Ground-state conditions on ⟨X⟩ for the transverse-field Ising antiferromagnet on the pyrochlore lattice, h = 3.5

Spins 1/2 with Pauli matrices X, Y, Z sit on the infinite pyrochlore lattice (corner-sharing tetrahedra). Its 3D cell has four sites (A1 to A4), and A2(0,0,−1) is A2 shifted by (0,0,−1) cells. Each cell's twelve bonds are equivalent, with J = 1: A1–A2, A1–A2(0,0,−1), A1–A3, A1–A3(1,0,0), A1–A4, A1–A4(0,1,0), A2–A3, A2–A3(1,0,1), A2–A4, A2–A4(0,1,1), A3–A4, A3–A4(−1,1,0).
H = Σ J ZᵢZⱼ − h Σ Xᵢ counts each bond once, with h = 3.5. Bound x, the mean of ⟨X⟩ over the sites, from both sides, for every periodic state that has the least energy per site, e.

Bounds and ranges are rounded outwards (lower ends down, upper ends up). Widths and percentages come from the printed numbers.

Let z be the mean of ⟨ZZ⟩ over the bonds and x that of ⟨X⟩ over the sites. Then e = 3z − 3.5 x. A ground state is stationary, ⟨[H, O]⟩ = 0 for any local O. It is also stable, ⟨P†[H, P]⟩ ≥ 0, as no local operator P can lower its energy (Bratteli–Kishimoto–Robinson). Both conditions are linear in the state, so they survive averaging over symmetries.

Call A1 site 0 and its neighbours A2, A3, A4, A2(0,0,−1), A3(1,0,0), A4(0,1,0) sites 1 to 6. Then
  [H, Z₀]/2i = 3.5 Y₀
  [H, Y₀]/2i = −3.5 Z₀ − X₀Z₁ − X₀Z₂ − X₀Z₃ − X₀Z₄ − X₀Z₅ − X₀Z₆
For P = aZ₀ + ibY₀, stability reads a²(3.5 x) + 2ab(3.5) + b²(3.5 x − 6z) ≥ 0 for all real a and b. So x > 0 and, since |⟨ZZ⟩| ≤ 1, the determinant gives 3.5 x² + 6x ≥ 3.5. That alone proves x ≥ 0.459.
Stationarity of Y₀Z₁, with equivalent strings merged, is
  −x + 3.5 ⟨Y₀Y₁⟩ − 3.5 z − 2⟨X₀Z₁Z₂⟩ − ⟨X₀Z₁Z₄⟩ − 2⟨X₀Z₁Z₅⟩ = 0.

Any state bounds e from above. These repeat a unit along the given cell vectors, perhaps with commuting or disjoint gates on top, so that interval arithmetic can evaluate them on the infinite lattice.
optimized unit | repeated by | e ≤
four unentangled spins | (1,0,0) (0,1,0) (0,0,1) | −3.5 + 10⁻⁶
four spins with 12 commuting gates exp(−iθSᶻSᶻ), one a bond, in local axes | (1,0,0) (0,1,0) (0,0,1) | −3.6619
one 16-site cluster | (1,1,1) (1,−1,1) (1,−1,−1) | −3.6104
one 16-site cluster joined by four 4-site gates | (1,1,1) (1,−1,1) (1,−1,−1) | −3.6645

The matrix ⟨P†Q⟩ over any list of operators is positive semidefinite in every state. A ground state averaged over symmetries keeps its energy, so entries can be equated under translations and 48 point operations, and many vanish or coincide by spin symmetries and time reversal. Optimizing over the remaining entries, or moments, is a semidefinite program, whose dual certificate is verified in interval arithmetic. The list is centred on A1, with 1 included, and reach is the sum of an operator's sites' distances from the centre, in bonds. This positivity uses X, Y, Z to reach 2 (75); H's own bond strings to reach 3 (30); other Pauli strings on bonds to reach 2 (96); products of spins two steps apart to reach 2 (243). Stability uses X, Y, Z to reach 2 (75); bond strings to reach 2 (108). The equations come from those short products O of two listed operators whose commutator needs no new moment. Each row minimizes and maximizes x, and also e where no trial energy is assumed.
row | constraints | moments | equations | x | width, of the possible 2 | e | seconds for x
1 | positivity, and e at most the unentangled state's | 744 | 0 | 0.844 to 1.000 | 7.8% | ≥ −3.6685 | 3
2 | positivity, and e at most the best trial state's | 744 | 0 | 0.949 to 0.973 | 1.2% | ≥ −3.6685 | 3
3 | positivity and stationarity, with no trial state | 744 | 14 | −0.908 to 0.964 | 94% | −3.6685 to 4.0528 | 2
4 | row 3, and stability for P on one site | 744 | 14 | 0.904 to 0.964 | 3.0% | −3.6685 to −3.5072 | 2
5 | row 3, and stability for sums of one-site operators | 799 | 27 | 0.955 to 0.964 | 0.45% | −3.6682 to −3.6496 | 2
6 | row 5, with bond strings in those sums | 1498 | 141 | 0.961 to 0.963 | 0.10% | −3.6681 to −3.6667 | 10
7 | row 6 without stationarity | 1498 | 0 | 0.960 to 0.964 | 0.20% | −3.6684 to −3.6664 | 7
8 | row 6, and e at most the best trial state's | 1498 | 141 | 0.961 to 0.963 | 0.10% | ≥ −3.6681 | 7
9 | row 8 with longer lists | 3367 | 270 | 0.961 to 0.963 | 0.10% | ≥ −3.6679 | 49

Row 9 takes X, Y, Z to reach 3 (219); H's own bond strings to reach 4 (48); other Pauli strings on bonds to reach 3 (240) for positivity and X, Y, Z to reach 3 (219) for stability. The trial energy alone (row 2) leaves a window of 0.024, stability and stationarity alone (row 6) leave 0.002, and together (row 8) they leave 0.002. With no wavefunction at all, the conditions prove e ≤ −3.6667, which beats every trial state here.

The rows' certificates aren't printed. Row 9 gives the best lower bound on e, and row 6 the best upper one. So −3.6679 ≤ e ≤ −3.6667. Diagonalizing 16 sites with periods (1,1,1) (1,−1,1) (1,−1,−1) gives an uncertified −3.6708, which the lower bound rules out for the infinite lattice.
The result is 0.961 ≤ x ≤ 0.963, from row 6. The unentangled state has 1.000, which is ruled out, and the best trial state has 0.964, which is ruled out. Row 8 also bounds other symmetry-averaged means:
mean | proved range
z | −0.101 to −0.099
ZZ on A1–A2(1,0,0) (2 steps apart) | 0.011 to 0.017
ZZ on A1–A1(1,0,0) (2 steps apart) | 0.008 to 0.020
ZZ on A1–A1(1,−1,0) (3 steps apart) | −0.015 to 0.010
ZZ on A1–A2(1,−1,0) (3 steps apart) | −0.016 to 0.014
ZZ on A1–A1(1,1,1) (4 steps apart) | −0.064 to 0.068

At other fields, row 6 needs no trial state to give:
h | x | e | width of e's range, relative to its lower end
0.5 | 0.267 to 0.738 | −1.0882 to −0.8250 | 24%
1.5 | 0.835 to 0.885 | −1.8106 to −1.7789 | 1.8%
2.5 | 0.933 to 0.939 | −2.7175 to −2.7126 | 0.18%
4.5 | 0.974 to 0.976 | −4.6372 to −4.6366 | 0.013%
5.5 | 0.981 to 0.983 | −5.6159 to −5.6156 | 0.0053%
7.5 | 0.989 to 0.990 | −7.5885 to −7.5883 | 0.0026%